Temple's bound with a proved gap for an 11-site piece of the triangular lattice in the Hubbard model

The sites, with one orbital each, lie on a triangular grid:

 1   2   3   4
   5       6   7   8
         9      10  11

The 15 nearest-neighbour bonds are 1–2–3–4, 6–7–8, 10–11, 1–5, 2–5, 3–6, 4–6, 4–7, 6–9, 7–10, 8–10 and 8–11. The Hamiltonian is H = −t Σ hᵢⱼ + U Σ nᵢ↑nᵢ↓, where hᵢⱼ = Σσ (c†ᵢσ cⱼσ + h.c.) hops along a bond. Here t = 1 and U = 4, so energies are in units of t.

With five electrons and total spin 1/2, this finite lattice model has 5,445 multiplets, with energies E₀ ≤ E₁ ≤ …. We bound E₀ from both sides, using only products of the Hamiltonian with vectors.

Bounds are rounded outwards: lower ones (including Temple's ρ) down, and upper ones (the mean energies) up. Differences and percentages come from the printed numbers.

Temple's inequality says that a state with mean energy m and variance σ² gives E₀ ≥ m − σ²/(ρ − m), provided that m < ρ ≤ E₁. It follows from ⟨(H − E₀)(H − ρ)⟩ ≥ 0. A Ritz value for E₁ is an upper bound, so it can't serve as ρ. But the repulsion is positive, so no level Eⱼ falls as U grows, and at U = 0 all are known. The one-electron levels are −3.0953, −2.3065, −1.8845, −0.3546, −0.1307, 0.7074, 1 (twice), 1.3780, 1.5174 and 2.1687. Listing their occupations from the lowest up, the free doublets begin:

level | occupations | energy
E₀ | 221 | −12.6881
E₁ | 212 | −12.2661
E₂ | 122 | −11.4773
E₃ | 2201 | −11.1582
E₄ | 22001 | −10.9343
E₅–E₆ | 2111 | −10.7362

The free E₁ gives ρ = −12.267, but at U = 4 the best trial state has m = −11.0955399, which is above it. So start from E₅ ≥ −10.737 and raise U in steps, with the start and the steps planned from the numerical low spectrum up to the final U. Eⱼ ≥ x means that at most j levels lie below x, so finding i of them in a window under x leaves at most j − i below the window, there and at all larger U. Residuals verify each value to 10⁻⁴ (0.1 s in all, without the planning).

U | known | eigenvalues found below that | conclusion
0.3 | E₅ ≥ −10.737 | −10.7602 | E₄ ≥ −10.761
0.85 | E₄ ≥ −10.761 | −10.7827 | E₃ ≥ −10.783
1.3 | E₃ ≥ −10.783 | −10.8081 | E₂ ≥ −10.809
3.5 | E₂ ≥ −10.809 | −10.8302 | E₁ ≥ −10.831

So ρ = −10.831 is valid at U = 4, whereas such a chain from E₃ or E₄ is estimated to end near −11.21 or −10.98. The trial states are Lanczos vectors grown from the free ground doublet, which has Σ⟨nᵢ↑nᵢ↓⟩ = 2×0.0368 + 0.0802 + 0.0528 + 0.0497 + 0.0771 + 0.0677 + 2×0.0754 + 0.0016 + 0.0325 = 0.5860, and so m ≈ −12.6881 + 4×0.5860. The tridiagonal matrix begins with −10.34, −1.63, 4.06, −1.22, −0.60 on its diagonal and 2.54, 3.04, 5.73, 4.39 beside it. Lehmann's bound is Temple's for the vector of the same Krylov space that makes it highest. Widths are shares of the 0.752 that m gains in all.

Lanczos steps | m ≥ E₀ | σ² | ρ − m | Temple | width | Lehmann | width
0 | −10.344 | 6.43 | −0.487 | no bound | – | no bound | –
1 | −11.0284 | 0.625 | 0.1974 | −14.2 | 422% | −14.00 | 395%
2 | −11.072 | 0.100 | 0.241 | −11.49 | 56% | −11.43 | 48%
3 | −11.085 | 0.0335 | 0.254 | −11.22 | 18% | −11.180 | 13%
4 | −11.0897 | 0.0162 | 0.2587 | −11.153 | 8.4% | −11.127 | 5.0%
6 | −11.0927 | 0.00613 | 0.2617 | −11.117 | 3.2% | −11.1018 | 1.2%
8 | −11.09399 | 0.00343 | 0.26299 | −11.108 | 1.9% | −11.0975 | 0.47%
10 | −11.09493 | 0.00182 | 0.26393 | −11.1019 | 0.93% | −11.0965 | 0.21%
12 | −11.09533 | 0.000755 | 0.26433 | −11.0982 | 0.38% | −11.09597 | 0.085%
15 | −11.095517 | 0.000119 | 0.264517 | −11.09597 | 0.060% | −11.09568 | 0.022%
20 | −11.0955399 | 0.0000015 | 0.2645399 | −11.095546 | 0.00081% | −11.095543 | 0.00041%

Taking E₀ ≈ −11.0955399, after two steps the upper bound is off by 0.024 and Temple's by 0.39. The inequality allows the admixed states to sit at ρ, 0.265 above E₀, while their typical excitation energy σ²/(m − E₀) is 0.100/0.024 ≈ 4.2. The numerical E₁ ≈ −10.699 in place of ρ would narrow Temple's last bracket by a factor of 1.50. Temple's last bound is −11.095546, and Lehmann's best gives −11.095543 ≤ E₀ ≤ −11.0955399. This doublet is nondegenerate, with the next at least 0.2645399 higher.